Casimir bounds for Mn₁₅ as a sawtooth chain of 7 triangles

All 15 sites are Mn³⁺ (s = 2). H = Σ J Sᵢ·Sⱼ over 21 bonds (model values, cm⁻¹):
J = 6 on 1–2, 2–3, 3–4, 4–5, 5–6, 6–7, 7–8, 8–9, 9–10, 10–11, 11–12, 12–13, 13–14, 14–15
J = −4 on 1–3, 3–5, 5–7, 7–9, 9–11, 11–13, 13–15
Bound E₀, the lowest of its 3.1×10¹⁰ energies, by splitting H into solvable pieces.

Bounds are rounded outwards (lower ones down, upper ones up). Gaps, the slack and its shares come from the printed numbers.

If H is a sum of pieces, E₀ is at least the sum of their lowest eigenvalues. S(A) sums the spins on the sites A, so S(A)² = Σ s(s+1) + 2Σ Sᵢ·Sⱼ. Two such spins of sizes a and b, coupled to c (written a ⊗ b → c), have S(A)·S(B) = [c(c+1) − a(a+1) − b(b+1)]/2. Images are under (1 15)(2 14)(3 13)(4 12)(5 11)(6 10)(7 9).

Minimizing each bond, E₀ ≥ −14×6×2×(2 + 1) − 7×4×2×2 = −616. That would need S₂·S(1,3) = −2×6 = −12, below its minimum −10.

A star is a site with some of its neighbours. A linear program shares the couplings among stars:
  6 S₂·S(1,3) ≥ −6×2×(4 + 1) = −60; likewise S₁₄·S(13,15)
  6 S₄·S(3,5) ≥ −6×2×(4 + 1) = −60; likewise S₁₂·S(11,13)
  6 S₆·S(5,7) ≥ −6×2×(4 + 1) = −60; likewise S₁₀·S(9,11)
  6 S₈·S(7,9) ≥ −6×2×(4 + 1) = −60
  −4 S₁·S₃ ≥ −4×2×2 = −16; likewise S₁₃·S₁₅
  −4 S₃·S₅ ≥ −4×2×2 = −16; likewise S₁₁·S₁₃
  −4 S₅·S₇ ≥ −4×2×2 = −16; likewise S₉·S₁₁
  −4 S₇·S₉ ≥ −4×2×2 = −16
So E₀ ≥ −2×60 − 2×60 − 2×60 − 60 − 2×16 − 2×16 − 2×16 − 16 = −532. Triangles such as S(1,2,3)² gain nothing.

Any state's mean energy bounds E₀ from above. A collinear state with 2, 4, 6, 8, 10, 12, 14 down satisfies every bond and gives −14×24 − 7×16 = −448. In a coupled state Sᵢ acts as gᵢS(A) (projection theorem), with g = 1 at first. Joining A to B adds the energy K times the product S(A)·S(B), where K = Σ J gᵢgⱼ over the bonds between them:
  Align S(1,3) to 4: g = 1/2, inner bonds −4×4 = −16.
  Align S(8,10) to 4: g = 1/2.
  Align S(13,15) to 4: g = 1/2, inner bonds −4×4 = −16.
  S(13,15) with S₁₄, 4 ⊗ 2 → 2: product (6 − 20 − 6)/2 = −10, K = 2×6×(1/2) = 6, energy −60; g scales by (20 − 10)/6 = 5/3 and −2/3.
  S(1,3) with S₂, 4 ⊗ 2 → 2: product (6 − 20 − 6)/2 = −10, K = 2×6×(1/2) = 6, energy −60; g scales by (20 − 10)/6 = 5/3 and −2/3.
  S₁₁ with S(13,14,15), 2 ⊗ 2 → 4: product (20 − 6 − 6)/2 = 4, K = −4×(5/6) = −10/3, energy −40/3; g scales by 1/2 and 1/2.
  S(11,13,14,15) with S₁₂, 4 ⊗ 2 → 2: product (6 − 20 − 6)/2 = −10, K = 6×(1/2) + 6×(5/12) = 5.5, energy −55; g scales by (20 − 10)/6 = 5/3 and −2/3.
  S(1,2,3) with S₅, 2 ⊗ 2 → 4: product (20 − 6 − 6)/2 = 4, K = −4×(5/6) = −10/3, energy −40/3; g scales by 1/2 and 1/2.
  S(1,2,3,5) with S₄, 4 ⊗ 2 → 2: product (6 − 20 − 6)/2 = −10, K = 6×(5/12) + 6×(1/2) = 5.5, energy −55; g scales by (20 − 10)/6 = 5/3 and −2/3.
  S(1…5) with S₇, 2 ⊗ 2 → 4: product (20 − 6 − 6)/2 = 4, K = −4×(5/6) = −10/3, energy −40/3; g scales by 1/2 and 1/2.
  S₉ with S(11…15), 2 ⊗ 2 → 4: product (20 − 6 − 6)/2 = 4, K = −4×(5/6) = −10/3, energy −40/3; g scales by 1/2 and 1/2.
  S(1…5,7) with S₆, 4 ⊗ 2 → 2: product (6 − 20 − 6)/2 = −10, K = 6×(5/12) + 6×(1/2) = 5.5, energy −55; g scales by (20 − 10)/6 = 5/3 and −2/3.
  S(1…7) with S(9,11…15), 2 ⊗ 4 → 6: product (42 − 6 − 20)/2 = 8, K = −4×(1/2)×(5/6) = −5/3, energy −40/3; g scales by (6 + 8)/42 = 1/3 and 2/3.
  S(1…7,9,11…15) with S(8,10), 6 ⊗ 4 → 2: product (6 − 42 − 20)/2 = −28, K = 2×6×(5/18)×(1/2) + 2×6×(1/3)×(1/2) = 11/3, energy −308/3.
So E₀ ≤ −2×16 − 2×60 − 5×40/3 − 3×55 − 308/3 = −1459/3, with S = 2.

method | certified E₀ | relative gap to −507.19
21 bonds | ≥ −616.00 | 21%
+ 75 stars | ≥ −532.00 | 4.9%
+ 7 triangles | ≥ −532.00 | 4.9%
+ mixtures of S(A)², S(B)², S(A)·S(B) on pairs, ≤ 6 connected sites, stars or bicliques (0.6 s) | ≥ −532.00 | 4.9%
SDP, ⟨O†O⟩ ≥ 0 for O linear in the spins (56 moments, <0.1 s) | ≥ −672.01 | 32%
SDP, O quadratic (2877 moments, 12 s) | ≥ −508.85 | 0.33%
collinear | ≤ −448.00 | 12%
coupled | ≤ −486.33 | 4.1%
matrix-product state (80 multiplets kept, S = 2, 4 s) | ≤ −507.19 | 0

Uncertified ⟨Sᵢ·Sⱼ⟩, averaged over images, in the matrix-product state (coupled state in brackets): −5.17 (−5.00) on 1–2, 3.89 (4.00) on 1–3, −4.63 (−5.00) on 2–3, −4.77 (−4.17) on 3–4, 3.74 (3.33) on 3–5, −4.70 (−5.00) on 4–5, −4.74 (−4.03) on 5–6, 3.73 (3.33) on 5–7, −4.72 (−4.83) on 6–7, −4.73 (−4.28) on 7–8, 3.73 (3.33) on 7–9. The last split's slack, −507.19 + 532 = 24.81, divides among its pieces by how far their means in that state (from unrounded correlations) exceed their minima:
piece | mean | minimum | share with images
6 S₆·S(5,7) | −56.73 | −60 | 26%
6 S₄·S(3,5) | −56.83 | −60 | 26%
6 S₈·S(7,9) | −56.7 | −60 | 13%
6 S₂·S(1,3) | −58.8 | −60 | 10%
−4 S₅·S₇ | −14.9 | −16 | 9%
−4 S₃·S₅ | −14.95 | −16 | 8%
−4 S₇·S₉ | −14.9 | −16 | 4%
−4 S₁·S₃ | −15.56 | −16 | 4%